Two atoms in a one-dimensional trap with a point barrier

Atoms A and B of masses 3 and 2 move on a continuous line, each in a harmonic trap with ħ = ω = 1, at whose centre sits a fixed point barrier C. Pairs repel by gδ(x − x′), with g(AB) = 1, g(AC) = 5 and g(BC) = 10. E is the second level of odd parity.

Bounds are rounded outwards (lower ones down, upper ones up). Gaps come from the printed numbers.

In mass-scaled coordinates this is a plane oscillator, where a pair of reduced mass μ makes a δ line of strength γ = g√μ: 1√(6/5) = 1.0954 for AB, 5√3 = 8.6603 for AC and 10√2 = 14.142 for BC. Each ordering fills a wedge of angle φ, with cos²φ = (6/5) × 3/3² = 2/5 (50.768°) for BAC, cos²φ = (6/5) × 2/2² = 3/5 (39.232°) for ABC and φ = 90° for ACB. Free levels are 2, 2, 4, 4, 4, 4, 6, 6, …, and hard cores on all three pairs give 1 + 180°/50.768° in BAC, so 2 ≤ E ≤ 4.546.

In the free states with (1, 0) and (0, 1) quanta along and across AB, √π V = 1.0954 × [[1, 0], [0, 0]] + 8.6603 × [[2/5, 0.4899], [0.4899, 3/5]] + 14.142 × [[3/5, −0.4899], [−0.4899, 2/5]] ≈ [[13.045, −2.685], [−2.685, 10.853]], with eigenvalues 9.049 and 14.849, so first order estimates 2 + 14.849/√π = 10.378, beyond even the hard-core value.

Weinstein weakens each line by letting it act on only n Hermite modes. With G their free resolvent, each negative eigenvalue of 1/γ + G(ε) is a level lifted above ε. Take ε = 3.35 and the mode x exp(−x²/2), which leaves 1.85 for the motion across. On one line G = Γ(−0.675)/2Γ(−0.175) = 0.31354. Between lines whose directions differ by θ, √π G = Σⱼ C(2j, j) 4⁻ʲ cos²ʲ⁻¹θ (cos²θ − 2j sin²θ)/(2j + 2 − ε):
AB and AC, θ = 50.768°: √(2/5) × [−1/1.35 − (2/5)/0.65 − (3/10)/2.65 − (4/25)/4.65 − (77/1000)/6.65 + …], so the whole series gives G = −0.54299
AB and BC, θ = 39.232°: √(3/5) × [−1/1.35 − (1/10)/0.65 − (9/40)/2.65 − (81/400)/4.65 − (2457/16000)/6.65 + …], so G = −0.46959
AC and BC, θ = 180° − 90.000°: G = 0 at a right angle.
On AB, AC and BC, 1/γ + G = [[0.91287 + 0.31354, −0.54299, −0.46959], [−0.54299, 0.11547 + 0.31354, 0], [−0.46959, 0, 0.07071 + 0.31354]], with eigenvalues −0.0086, 0.404 and 1.64. Of two free levels under 3.35, one can stay, so E ≥ 3.35. At 3.4, [[1.280, −0.553, −0.465], [−0.553, 0.483, 0], [−0.465, 0, 0.438]] lifts zero of two, too few.

Rayleigh–Ritz with polynomials in each wedge's polar coordinates gives upper bounds. Gaps are relative to the shift from 2, about 1.53.
n | trial functions | lower | upper | gap | time
1 | 6 | 3.35 | 4.21 | 56% | 0.12 s
2 | 18 | 3.524 | 3.547 | 1.5% | 0.14 s
4 | 60 | 3.53104 | 3.53162 | 0.038% | 0.18 s
8 | 126 | 3.531545 | 3.531614 | 0.0045% | 0.28 s
16 | 270 | 3.5316036 | 3.5316134 | 0.00064% | 0.58 s
32 | 432 | 3.5316118 | 3.5316134 | 0.00010% | 1.3 s
So 3.5316118 ≤ E ≤ 3.5316134. Eight modes give 2.922 without AB (whose trial ⟨V⟩ is 0.433), 3.227 without AC (whose trial ⟨V⟩ is 0.075) and 3.232 without BC (whose trial ⟨V⟩ is 0.034).

The same methods enclose the other low levels of this symmetry.
level | free | bounds (lower at n = 8) | all cores hard
lowest | 2 | [2.897895, 2.897896] | 1 + 180°/90.000° ≈ 3.000 in ACB
third | 4 | [4.865194, 4.865196] | 3 + 180°/90.000° ≈ 5.000 in ACB
fourth | 4 | [4.881905, 4.881906] | 1 + 360°/90.000° ≈ 5.000 in ACB
fifth | 4 | [4.977638, 4.977642] | 1 + 180°/39.232° ≈ 5.588 in ABC
sixth | 4 | [5.46226, 5.46257] | 3 + 180°/50.768° ≈ 6.546 in BAC

Scaling all couplings:
g(AB), g(AC), g(BC) | lower at n = 16 | upper
0.1, 0.5, 1 | 2.5374894 | 2.5374901
0.5, 2.5, 5 | 3.1777973 | 3.1778041
2, 10, 20 | 3.9062126 | 3.9062214
10, 50, 100 | 4.4140947 | 4.4140968